An SU(N) antiferromagnet on a graph of six sites and eleven bonds

Each site has one of N colours A, B, …, and Pᵢⱼ swaps two sites. Enclose the lowest eigenvalue E₀ of
  (a) H = 4P₁₂ + P₁₃ + 4P₁₄ + P₁₅ + 4P₂₄ + P₂₆ + P₃₄ + 4P₃₅ + 4P₃₆ + P₄₅ + 4P₅₆, with N = 3
  (b) H = P₁₂ + 4P₁₃ + P₁₄ + 4P₁₅ + P₂₄ + P₂₆ + 4P₃₄ + P₃₅ + P₃₆ + 4P₄₅ + P₅₆, with N = 3
  (c) H = P₁₂ + P₁₃ + P₁₄ + P₁₅ + P₂₄ + 3P₂₆ + P₃₄ + P₃₅ + P₃₆ + P₄₅ + P₅₆, with N = 4

Bounds are rounded outwards (lower ones down, upper ones up). Percentages come from the rounded numbers as printed.

(a) Each swap is ±1, so E₀ ≥ −29. A group of sites is classified by Young diagrams of at most N rows, written by their row lengths. The sum of the swaps of a new site with the group equals the content of the new box, its column minus its row (Jucys and Murphy). Too few colours forbid the lowest contents. Split H into the left sides of
  P₁₂ + P₁₃ + P₁₄ ≥ −2: site 1's box has content at least 1 − N = −2
  P₁₂ + P₁₄ + P₁₅ ≥ −2: site 1's box has content at least −2
  P₃₄ + P₃₅ + P₃₆ ≥ −2: site 3's box has content at least −2
  P₁₄ + P₂₄ + P₄₅ ≥ −2: site 4's box has content at least −2
  P₂₆ + P₃₆ + P₅₆ ≥ −2: site 6's box has content at least −2
  2P₁₂ + P₁₄ + 3P₂₄ + 3P₃₅ + 2P₃₆ + 3P₅₆ ≥ −14
The shared terms add up: 2 + 1 + 1 = 4 for P₁₂, P₃₆; 1 + 1 + 1 + 1 = 4 for P₁₄; 3 + 1 = 4 for P₂₄, P₃₅, P₅₆. So E₀ ≥ −24.

For an upper bound, take the antisymmetric states of colours ABC on sites 1, 2 and 4; ABC on sites 3, 5 and 6. A swap is −1 within a group, and between groups its mean is the chance that the two colours agree. So ⟨H⟩ = 4·(−1) + 1/3 + 4·(−1) + 1/3 + 4·(−1) + 1/3 + 1/3 + 4·(−1) + 4·(−1) + 1/3 + 4·(−1) = −67/3 ≤ −22.3333.

Hence −24 ≤ E₀ ≤ −22.3333, a gap of 5.2% of the trial energy's depth below the spectrum's mean (at 29/3). Numerically (uncertified) E₀ ≈ −22.4891, so the lower bound has 91% of the slack.

(b) Each swap is ±1, so E₀ ≥ −23. All the swaps within a group add up to the sum of its contents. The swaps of two new sites with a group add up to their two contents minus their own swap, which must be 1 if their boxes share a row and −1 if they share a column. Split H into the left sides of
  2(P₁₃ + P₁₅ + P₃₄ + P₄₅) ≥ −4: adding 1 and 4 to {3, 5} gives at least 1 − 2 − 1 from (1, 1), −1 + 0 − 1 from (2)
  (1/2)(P₁₂ + P₁₃ + P₁₅ + P₂₄ + P₃₄ + P₄₅) ≥ −3/2: adding 1 and 4 to {2, 3, 5} gives at least 1 + 2 − 1 from (1, 1, 1), 0 − 2 − 1 from (2, 1), −1 + 0 − 1 from (3)
  (1/2)(P₁₂ + P₁₃ + P₁₅ + P₂₆ + P₃₆ + P₅₆) ≥ −3/2: adding 1 and 6 to {2, 3, 5} gives at least 1 + 2 − 1 from (1, 1, 1), 0 − 2 − 1 from (2, 1), −1 + 0 − 1 from (3)
  (1/2)(P₂₄ + P₃₄ + P₄₅ + P₂₆ + P₃₆ + P₅₆) ≥ −3/2: adding 4 and 6 to {2, 3, 5} gives at least 1 + 2 − 1 from (1, 1, 1), 0 − 2 − 1 from (2, 1), −1 + 0 − 1 from (3)
  P₁₃ + P₁₄ + P₁₅ + P₃₄ + P₃₅ + P₄₅ ≥ −2: the narrowest diagram has contents 0, −1, −2, 1
Here 2 + 1/2 + 1/2 + 1 = 4 for P₁₃, P₁₅, P₃₄, P₄₅; 1/2 + 1/2 = 1 for P₁₂, P₂₄, P₂₆, P₃₆, P₅₆. So E₀ ≥ −21/2 = −10.5.

For an upper bound, take the antisymmetric states of colours ABC on sites 1, 2 and 6; ABC on sites 3, 4 and 5. So ⟨H⟩ = −1 + 4·(1/3) + 1/3 + 4·(1/3) + 1/3 − 1 + 4·(−1) − 1 + 1/3 + 4·(−1) + 1/3 = −7.

Hence −10.5 ≤ E₀ ≤ −7, a gap of 24% of the trial energy's depth below the spectrum's mean (at 23/3). Numerically E₀ ≈ −9.0000, so the upper bound has 57% of the slack.

(c) Each swap is ±1, so E₀ ≥ −13. Split H into the left sides of
  P₁₂ + P₁₃ + P₁₄ + P₁₅ ≥ −3: site 1's box has content at least −3
  P₂₄ + P₃₄ + P₄₅ + P₂₆ + P₃₆ + P₅₆ ≥ −4: adding 4 and 6 to {2, 3, 5} gives at least 1 − 3 − 1 from (1, 1, 1), −2 − 3 + 1 from (2, 1), −1 + 0 − 1 from (3)
  2P₂₆ + P₃₅ ≥ −3
Here 2 + 1 = 3 for P₂₆. So E₀ ≥ −10.

For an upper bound, take the antisymmetric states of colours ABCD on sites 1, 3, 4 and 5; AC on sites 2 and 6. So ⟨H⟩ = 1/4 − 1 − 1 − 1 + 1/4 + 3·(−1) − 1 − 1 + 1/4 − 1 + 1/4 = −8.

Hence −10 ≤ E₀ ≤ −8, a gap of 18% of the trial energy's depth below the spectrum's mean (at 13/4). Numerically E₀ ≈ −8.4951, so the lower bound has 75% of the slack.